Band bottom of a rectangular array of quantum dots with plane group p2mm

A particle in the infinite continuum has H = −∇²/(4π²) + V. The cell is spanned by perpendicular vectors of lengths 1 and 0.8. With centres in fractional coordinates, V = −3 in discs of radius 0.12 centred at (1/4, 1/4), (1/4, 3/4), (3/4, 1/4) and (3/4, 3/4); V = −3 in a disc of radius 0.06 centred at (0, 1/2); and V = 0 elsewhere. Bound its least energy E₀.

Bounds are rounded outwards (lower ones down, upper ones up), and each term in a sum's upper bound is rounded up. Percentage widths come from the printed numbers.

The discs fill f = 4×π×0.12²/0.8 ≈ 0.2261947 and π×0.06²/0.8 ≈ 0.0141372 of the cell. So ⟨V⟩ ≈ −0.720996, its variance is σ² ≈ 1.643, and −3 ≤ E₀ ≤ −0.720. Wave vectors are listed in the reciprocal basis, so exp(2πi G·r) is periodic for integers G = (h, j), and |G|² = h² + 1.5625j². The ground state is periodic, and every wave but the constant has kinetic energy t = |G|² ≥ 1. Temple's bound fails, since 1 − 3 doesn't exceed ⟨V⟩. Capping all those t at 1 lowers H to 1 + V minus the projector on the constant. So E is a lower bound if 1 + V − E is positive, with harmonic mean at least 1. At E = −2.312 that mean is 1/(0.2261947/0.312 + 0.0141372/0.312 + 0.7596681/3.312) ≈ 1.0003.

The Fourier coefficients are V(G) = Σ V f F S, where F = 2J₁(x)/x at x = 2π|G| × radius, and S is the mean of exp(−2πi G·r) over the centres. Let w sum |V(G)|² over a set of equivalent G, so that by Parseval the w total σ². Off the constant, H ≥ t − 3, so by the Schur complement any E below −2 with Σ w/(t − 3 − E) ≤ ⟨V⟩ − E is a lower bound. Try E = −2.004, with F and w calculated from unrounded values:

G | count | t | x | F | S | w | w/(t − 0.996) ≤
(1, 0) | 2 | 1 | 0.75, 0.38 | 0.931, 0.982 | 0, 1 | 0.0034715 | 0.8679
(0, 1) | 2 | 1.5625 | 0.94, 0.47 | 0.893, 0.972 | 0, −1 | 0.00340 | 0.0061
(1, 1) | 4 | 2.5625 | 1.21, 0.60 | 0.829, 0.955 | 0, −1 | 0.00656 | 0.0042
(2, 0) | 2 | 4 | 1.51, 0.75 | 0.741, 0.931 | −1, 1 | 0.4300 | 0.1432
(2, 1) | 4 | 5.5625 | 1.78, 0.89 | 0.654, 0.904 | 0, −1 | 0.00588 | 0.0013
(0, 2) | 2 | 6.25 | 1.88, 0.94 | 0.617, 0.893 | −1, 1 | 0.2900 | 0.0552
(1, 2) | 4 | 7.25 | 2.03, 1.02 | 0.566, 0.877 | 0, 1 | 0.00553 | 0.0009
(3, 0) | 2 | 9 | 2.26, 1.13 | 0.483, 0.848 | 0, 1 | 0.00259 | 0.0004

The remaining 0.8956, or 55% of σ², has t ≥ 10.25 and adds at most 0.0968. The total, 1.1760, is under ⟨V⟩ − E ≥ 1.2830, so E₀ ≥ −2.004, which beats −2.312.

Now keep all waves below t = Λ, and write [g] for a function's matrix in them. Schur's bound subtracts ([V²] − [V]²)/(Λ − 3 − E) from [V]. Capping the kinetic energy at Λ replaces [V] by [1/(Λ + V − E)]⁻¹ − Λ + E, since a positive g is at least [1/g]⁻¹. Either way, E is a lower bound if t plus that matrix has no eigenvalue below E.

waves | Λ | Ritz (upper) | Schur | capped | width/(⟨V⟩ − E₀) | time
1 | 1 | −0.72 | −2.80 | −2.32 | 627% | 5 ms
9 | 4 | −0.72 | −1.42 | −1.28 | 219% | 6 ms
23 | 10.25 | −0.89 | −1.05 | −1.03 | 55% | 10 ms
71 | 29 | −0.971 | −0.988 | −0.988 | 6.7% | 18 ms
199 | 80.6 | −0.9755 | −0.9788 | −0.9787 | 1.3% | 83 ms
603 | 239 | −0.97615 | −0.97685 | −0.97685 | 0.27% | 0.8 s

So −0.97685 ≤ E₀ ≤ −0.97615. The table's percentages take ⟨V⟩ − E₀ as 0.255154. From 71 waves on, the width falls about as Λ^−1.5. The Ritz state has kinetic energy 0.29, and 41% and 1.3% of its weight in the two sets of discs, which fill 23% and 1.4%.

Second-order perturbation theory has Σw/t ≈ 0.0035 + 0.0022 + 0.0026 + 0.1075 + 0.0011 + 0.0464 + 0.0008 + 0.0003, plus at most 0.0874. Its energy, in [−0.973, −0.885], is provably too high.

At other strengths:

V scaled by | ⟨V⟩ | capped, one wave | E₀ from 199 waves
−1 | 0.721 | 0.189 | [0.5413, 0.5433]
0.25 | −0.180 | −0.318 | [−0.1946, −0.1943]
1 | −0.721 | −2.312 | [−0.9787, −0.9755]
4 | −2.884 | −11.257 | [−7.090, −7.046]